Deep tunnelling of CD₃ in ethyl selenocyanate

The CD₃ group of ethyl selenocyanate (SMILES CC[Se]C#N), with the dihedral C–C–Se–C near 175°, turns about its C–C bond. In cm⁻¹, on 2π-periodic functions,

H = −2.9 d²/dφ² + V, V = 1098(1 − cos 3φ)/2 − 7(1 − cos 6φ)/2.

V was fitted to MP2/def2-TZVP energies along a relaxed scan, and F = 2.9 comes from the reduced moment of inertia; the rounded numbers define H.

The ground state, of energy E₀, has period 2π/3. The lowest level whose state gains a phase exp(2πi/3) over that angle lies higher by δ. Bound δ without subtracting two energies. All claims are about this model, not about experiment.

Bounds on E₀, δ and the integrals M and R are rounded outwards (lower ones down, upper ones up), but the tabulated q± and ψ± to the nearest. Ratios, percentages and bounds on δ come from the printed numbers.

Put θ = 3φ, let ψ be the ground state, and write M = ∫ψ² dθ and R = ∫ψ⁻² dθ over one period. Write the other state as fψ, with f(θ + 2π) = exp(2πi/3)f(θ). Then δ = min 26.1∫ψ²|f′|²/∫ψ²|f|². Over any period f changes by √3|f|, so by Cauchy–Schwarz 3|f|² ≤ R∫ψ²|f′|², and δ ≥ 78.3/(MR). Since 4·7 < 1098, V rises all the way from θ = 0 to π, and ψ falls. Now try f = 1 + (exp(2πi/3) − 1)t, with t(θ) = R⁻¹∫₀^θ ψ⁻². It has |f|² = 1 − 3t(1 − t), and ψ²t ≤ θ/R up to π, so ∫ψ²|f|² ≥ M − 3π²/R and δ ≤ 78.3/(MR − 3π²).

A rough E₀ is enough. With c = cos θ, exp(3.08c) has local energy 294.405 − 468.612c + 254.595c² ≥ 78.7, which is Barta's lower bound. The state cos^12(θ/2) has ⟨c⟩ = 12/13 and energy 26.1·12²/92 + 1098/26 − 7·25/(13·14) ≈ 40.85 + 42.23 − 0.96. So 78.7 ≤ E₀ ≤ 82.2.

Start at the barrier top with ψ = 1, ψ′ = 0, and follow ψ″ = qψ, q = (V − E₀)/26.1, into the well. By Sturm's comparison a larger q makes ψ larger. On 6 steps of 30°, use q₊ = (max V − 78.7)/26.1 or q₋ = (min V − 82.2)/26.1, with values of ψ± at each step's end:

θ | V | q₋ | q₊ | ψ₋ | ψ₊
180° to 150° | 1098.0 to 1022.7 | 36.03 | 39.05 | 11.6 | 13.2
150° to 120° | 1022.7 to 818.3 | 28.20 | 36.17 | 199 | 313
120° to 90° | 818.3 to 542.0 | 17.62 | 28.34 | 2030 | 5420
90° to 60° | 542.0 to 269.3 | 7.167 | 17.75 | 10400 | 55600
60° to 30° | 269.3 to 71.8 | −0.3984 | 7.301 | 24700 | 289000
30° to 0° | 71.8 to 0.0 | −3.149 | −0.2643 | held | 694000

The first entries are cosh(6.003π/6) and cosh(6.249π/6). ψ₋ is held constant from the step on which it would turn down, since the true ψ keeps rising. Integrating exactly, M ≤ 2∫ψ₊² ≤ 3.00×10¹¹ and R ≤ 2∫ψ₋⁻² ≤ 0.334, which already proves δ ≥ 7.81×10⁻¹⁰ cm⁻¹. The table refines the steps, and its starred rows use 82.014 ≤ E₀ ≤ 82.015, from 13 plane waves and a Schur complement.

steps | M | R | δ | upper/lower | time
6 | [1.02×10⁹, 3.00×10¹¹] | [0.320, 0.334] | [7.81×10⁻¹⁰, 2.40×10⁻⁷] | 310 | 2 ms
20 | [8.95×10⁹, 5.15×10¹⁰] | [0.3202, 0.3224] | [4.71×10⁻⁹, 2.74×10⁻⁸] | 5.8 | 3 ms
100 | [1.75×10¹⁰, 2.70×10¹⁰] | [0.32050, 0.32130] | [9.02×10⁻⁹, 1.40×10⁻⁸] | 1.55 | 7 ms
500 | [2.00×10¹⁰, 2.37×10¹⁰] | [0.32058, 0.32119] | [1.02×10⁻⁸, 1.23×10⁻⁸] | 1.21 | 30 ms
2500 | [2.06×10¹⁰, 2.31×10¹⁰] | [0.32060, 0.32117] | [1.05×10⁻⁸, 1.19×10⁻⁸] | 1.13 | 200 ms
2500* | [2.073×10¹⁰, 2.102×10¹⁰] | [0.3211307, 0.3211400] | [1.159×10⁻⁸, 1.177×10⁻⁸] | 1.016 | 200 ms
20000* | [2.0856×10¹⁰, 2.0892×10¹⁰] | [0.3211346, 0.3211360] | [1.1670×10⁻⁸, 1.1691×10⁻⁸] | 1.0018 | 1.4 s

At 2500 steps the rough E₀ accounts for 87% of ln(upper/lower). In the end E₀ is known to 0.001 cm⁻¹ and δ to 2.1×10⁻¹¹, or 0.18% of itself; subtraction would need both levels to 13 digits (uncertified, it gives 1.1680×10⁻⁸). Half a tunnelling period of the CD₃ group in ethyl selenocyanate is about 0.0014 s. Mathieu's deep-well formula 156.6·√(2/π)·s^(3/4)·exp(−4√s), with s = 1098/26.1 ≈ 42.0690 and the term −7(1 − cos 6φ)/2 ignored, gives 1.11×10⁻⁸, or 0.951 times the lower bound.

Gaps and ratios use the printed bounds unless stated. Intermediate decimals and uncertified values are each rounded from full precision. The final bounds are the row with 20000 steps, and the worked staircase is the first row.